Effective mass along ∇z from the ground state's density, in a hexagonal lattice with space group P6₃/m

In the infinite continuum, H = −∇² + (∇²√ρ)/√ρ has ground state √ρ, where

ρ = 1 − 0.1 C₁ − 0.35 C₂
C₁ = [sin x − sin y − sin(x − y)] sin z
C₂ = [sin(2x − y) − sin(x − 2y) − sin(x + y)] sin z

The coordinates are the phases of the reciprocal basis vectors, in which ∇² = ∂x² + ∂x∂y + ∂y² + 0.25∂z². For small k along ∇z the lowest band is φ|k|². Bound φ = m/m*, which is also a mean-field condensate's superfluid fraction at this density.

Bounds and percentage ranges are rounded outwards (lower limits down, upper ones up). Percentages come from the printed numbers.

For periodic u, the state √ρ exp(iκ(z + u)) has energy κ²J, where J = ⟨ρ|∇(z + u)|²⟩ is a mean over the cell. The best u is exact to order κ², so φ = min J/0.25. Subdividing the cell proves 0.08 ≤ ρ ≤ 1.92, so φ ≥ 0.08. By Cauchy–Schwarz, any conserved current also gives a lower bound. A uniform one gives φ ≥ 1/⟨1/ρ⟩ ≥ 0.84, and straight streamlines (Leggett) the mean of each line's harmonic mean, φ ≥ 0.88. At fixed z, ρ averages to 1, so no u(z) improves on φ ≤ 1.

Any u has a residual r = ∇·ρ∇(z + u), and correcting it would lower J by exactly ⟨r (−∇·ρ∇)⁻¹ r⟩. Replacing ρ there by its extremes puts the minimum between J − R/0.08 and J − R/1.92, where R = ⟨r (−∇²)⁻¹ r⟩. These ten waves are needed, with −∇²f = tf:

wave | t | mean square
f₁ = [sin x − sin y − sin(x − y)] cos z | 1.25 | 3/4
f₂ = [sin(2x − y) − sin(x − 2y) − sin(x + y)] cos z | 3.25 | 3/4
f₃ = sin 2z | 1 | 1/2
f₄ = [cos x + cos y + cos(x − y)] sin 2z | 2 | 3/4
f₅ = [cos(2x − y) + cos(x − 2y) + cos(x + y)] sin 2z | 4 | 3/4
f₆ = [cos 2x + cos 2y + cos(2x − 2y)] sin 2z | 5 | 3/4
f₇ = [cos(3x − y) + cos(2x − 3y) + cos(x + 2y)] sin 2z | 8 | 3/4
f₈ = [cos(3x − 2y) + cos(2x + y) + cos(x − 3y)] sin 2z | 8 | 3/4
f₉ = [cos 3x + cos 3y + cos(3x − 3y)] sin 2z | 10 | 3/4
f₁₀ = [cos(4x − 2y) + cos(2x − 4y) + cos(2x + 2y)] sin 2z | 13 | 3/4

∇z·∇C₁ = 0.25 f₁ and ∇z·∇C₂ = 0.25 f₂. So u = 0 has r = −0.025 f₁ − 0.0875 f₂ and R = 0.025²×(3/4)/1.25 + 0.0875²×(3/4)/3.25 ≈ 0.0021418, giving 0.8929 ≤ φ ≤ 0.9956. Next vary u in f₁ and f₂.

−∇·(C₁∇f₁) = (3/8) f₃ − (1/2) f₄ + f₅ − (5/8) f₆
−∇·(C₂∇f₁) = −(3/4) f₇ + (3/4) f₈
−∇·(C₁∇f₂) = −(5/4) f₇ + (5/4) f₈
−∇·(C₂∇f₂) = (3/8) f₃ − f₅ + (5/2) f₉ − (13/8) f₁₀

With coefficients c₁ and c₂, J = 0.25 + 0.0375 c₁ + 0.13125 c₂ + 0.9375 c₁² + 2.4375 c₂². Near its minimum, u = −0.02 f₁ − 0.027 f₂ has J ≈ 0.24786 and
r = 0.00025 f₂ − 0.00429375 f₃ + 0.001 f₄ + 0.00745 f₅ + 0.00125 f₆ + 0.008625 f₇ − 0.008625 f₈ − 0.023625 f₉ + 0.01535625 f₁₀.
Then R ≈ 8.97×10⁻⁵ (its largest parts being 47% from f₉, 15% from f₁₀ and 12% from f₅), so 0.9869 ≤ φ ≤ 0.9913. The best u has the symmetry of ∇z·∇ρ, and all such waves up to a cutoff give:

symmetrized waves in u | J/0.25 ≤ | φ ≥ | φ ≤ | width/(1 − φ) | time
5 with t ≤ 3.25 | 0.9914 | 0.9873 | 0.9913 | 44% | 0.8 ms
11 with t ≤ 5.25 | 0.9914 | 0.9876 | 0.9912 | 40% | 4 ms
26 with t ≤ 10 | 0.9912 | 0.9899 | 0.9911 | 13% | 0.9 ms
58 with t ≤ 18 | 0.99102 | 0.99071 | 0.99101 | 3.3% | 1 ms
128 with t ≤ 30 | 0.990986 | 0.990935 | 0.990983 | 0.53% | 5 ms
289 with t ≤ 51.25 | 0.9909794 | 0.9909717 | 0.9909790 | 0.081% | 11 ms
494 with t ≤ 73.25 | 0.9909785 | 0.9909765 | 0.9909784 | 0.021% | 26 ms

So 1.0091037 ≤ m*/m ≤ 1.0091057. Second order in ρ − 1 gives 1 − 0.0021418/0.25, which is provably too high, by 5.0% to 5.1% of 1 − φ. Along ∇x, φ lies in [0.9483, 0.9496], so that direction is heavier.

Changing the modulation gives:

ρ | second order | certified φ
1 − 0.05 C₁ − 0.175 C₂ | 0.99786 | [0.99783, 0.99784]
1 − 0.35 C₂ | 0.99293 | [0.99253, 0.99254]
1 − 0.1 C₁ | 0.99850 | [0.99849, 0.99850]